18 free fermions in a floor plan of six rectangles

· A B
C D ·
E F ·

The lettered columns are 3, 3 and 3 wide, and the rows, from the top, 2, 3 and 2 high. Spinless fermions fill the lowest 18 levels λₙ of the continuum −∇² in their union, which has hard walls. Bound each level and the total energy. Which particle numbers close a shell?

Bounds, including those on the gaps between levels, are rounded outwards (lower ones down, upper ones up). Gaps and percentages come from the printed bounds.

With area 42, the Li–Yau bound on the sum is 2π×18²/42 ≥ 48.47. Cutting the region into rectangles, and freeing each side that isn't entirely wall, lowers every level. A rectangle's levels are π² times the sum of (half-waves/length)² along x and y:

piece | size | hard on | levels/π²
A | 3×2 | left, top | (1/6)² + (1/4)² = 13/144; (1/2)² + (1/4)² = 5/16; (1/6)² + (3/4)² = 85/144; too high: (5/6)² + (1/4)² = 109/144
B | 3×2 | right, bottom, top | (1/6)² + (1/2)² = 5/18; (1/2)² + (1/2)² = 1/2; too high: (5/6)² + (1/2)² = 17/18
CDEF | 6×5 | left, right, bottom | (1/6)² + (1/10)² = 17/450; (1/6)² + (3/10)² = 53/450; (1/3)² + (1/10)² = 109/900; (1/3)² + (3/10)² = 181/900; (1/2)² + (1/10)² = 13/50; (1/6)² + (1/2)² = 5/18; (1/2)² + (3/10)² = 17/50; (1/3)² + (1/2)² = 13/36; (2/3)² + (1/10)² = 409/900; (1/2)² + (1/2)² = 1/2; (1/6)² + (7/10)² = 233/450; (2/3)² + (3/10)² = 481/900; (1/3)² + (7/10)² = 541/900; too high: (2/3)² + (1/2)² = 25/36

Hard partitions raise every level:

piece | size | levels/π²
AB | 6×2 | (1/6)² + (1/2)² = 5/18; (1/3)² + (1/2)² = 13/36; (1/2)² + (1/2)² = 1/2; (2/3)² + (1/2)² = 25/36; too high: (5/6)² + (1/2)² = 17/18
CDEF | 6×5 | (1/6)² + (1/5)² = 61/900; (1/3)² + (1/5)² = 34/225; (1/6)² + (2/5)² = 169/900; (1/3)² + (2/5)² = 61/225; (1/2)² + (1/5)² = 29/100; (1/6)² + (3/5)² = 349/900; (1/2)² + (2/5)² = 41/100; (1/3)² + (3/5)² = 106/225; (2/3)² + (1/5)² = 109/225; (2/3)² + (2/5)² = 136/225; (1/2)² + (3/5)² = 61/100; (1/6)² + (4/5)² = 601/900; (5/6)² + (1/5)² = 661/900; (1/3)² + (4/5)² = 169/225; too high: (2/3)² + (3/5)² = 181/225

Crouzeix–Raviart levels μₙ on triangles of diameter at most h give 1/λₙ ≤ 1/μₙ + (0.1893h)² (Liu). This proves λ₂₀ ≥ 7.82, which lets the Lehmann–Goerisch method turn 19 piecewise polynomial Ritz functions into lower bounds. Level by level, there are four lower bounds and two upper ones:

n | ≥ cut | ≥ enclosing 9×7 box | ≥ Liu | ≥ Lehmann | ≤ Ritz | ≤ partitioned
1 | 0.372 | 0.323 | 0.619 | 0.62182 | 0.62183 | 0.669
2 | 0.891 | 0.688 | 1.292 | 1.30008 | 1.30009 | 1.492
3 | 1.162 | 0.927 | 1.593 | 1.60217 | 1.60219 | 1.854
4 | 1.195 | 1.293 | 2.024 | 2.03894 | 2.03895 | 2.676
5 | 1.984 | 1.298 | 2.647 | 2.66858 | 2.66859 | 2.742
6 | 2.566 | 1.902 | 2.824 | 2.84560 | 2.84562 | 2.863
7 | 2.741 | 1.934 | 3.076 | 3.10437 | 3.10439 | 3.565
8 | 2.741 | 2.150 | 3.643 | 3.68339 | 3.68341 | 3.828
9 | 3.084 | 2.300 | 3.881 | 3.92302 | 3.92305 | 4.047
10 | 3.355 | 2.755 | 4.298 | 4.34746 | 4.34749 | 4.650
11 | 3.564 | 2.909 | 4.482 | 4.53780 | 4.53784 | 4.782
12 | 4.485 | 3.247 | 4.733 | 4.78955 | 4.78963 | 4.935
13 | 4.934 | 3.344 | 5.372 | 5.45248 | 5.45262 | 5.966
14 | 4.934 | 3.710 | 5.724 | 5.81207 | 5.81224 | 6.021
15 | 5.110 | 3.762 | 5.934 | 6.03245 | 6.03274 | 6.591
16 | 5.274 | 3.851 | 6.323 | 6.42373 | 6.42443 | 6.854
17 | 5.825 | 4.319 | 6.798 | 6.92026 | 6.92081 | 7.249
18 | 5.932 | 4.587 | 7.100 | 7.22333 | 7.22617 | 7.414

Below, bracketing sums the cut and partitioned columns, and the finer Liu row and the last row sum theirs. The other rows are separate runs. Rows with a polynomial degree use Lehmann–Goerisch and Ritz, on meshes that are plain or graded towards the re-entrant corners. Liu's totals are compared with the last upper bound.

method | size | total ≥ | total ≤ | gap/upper | time
bracketing | 3 and 2 pieces | 60.1 | 78.2 | 23% | –
Liu, h = 0.90 | 360 edges | 60.78 | – | 17% | 70 ms
Liu, h = 0.23 | 6048 edges | 72.36 | – | 1.3% | 1.0 s
degree 2 | 105 functions | no bound, as Ritz value 19 is 8.594 | 77.92 | – | 10 ms
degree 3 | 253 functions | 69.7 | 73.8 | 5.6% | 40 ms
degree 3, graded | 457 functions | 70.3 | 73.7 | 4.6% | 60 ms
degree 5, graded | 1901 functions | 73.3271 | 73.3321 | 0.0068% | 0.2 s

With λ₁₉ ≥ 7.59024, the lower bounds' mean spacing is 0.387. The widest proved gaps follow one particle (at least 0.678, or 1.8 spacings), twelve particles (at least 0.662, or 1.7 spacings) and four particles (at least 0.629, or 1.6 spacings). Even the narrowest, after five particles, is at least 0.17, so all 18 levels are simple.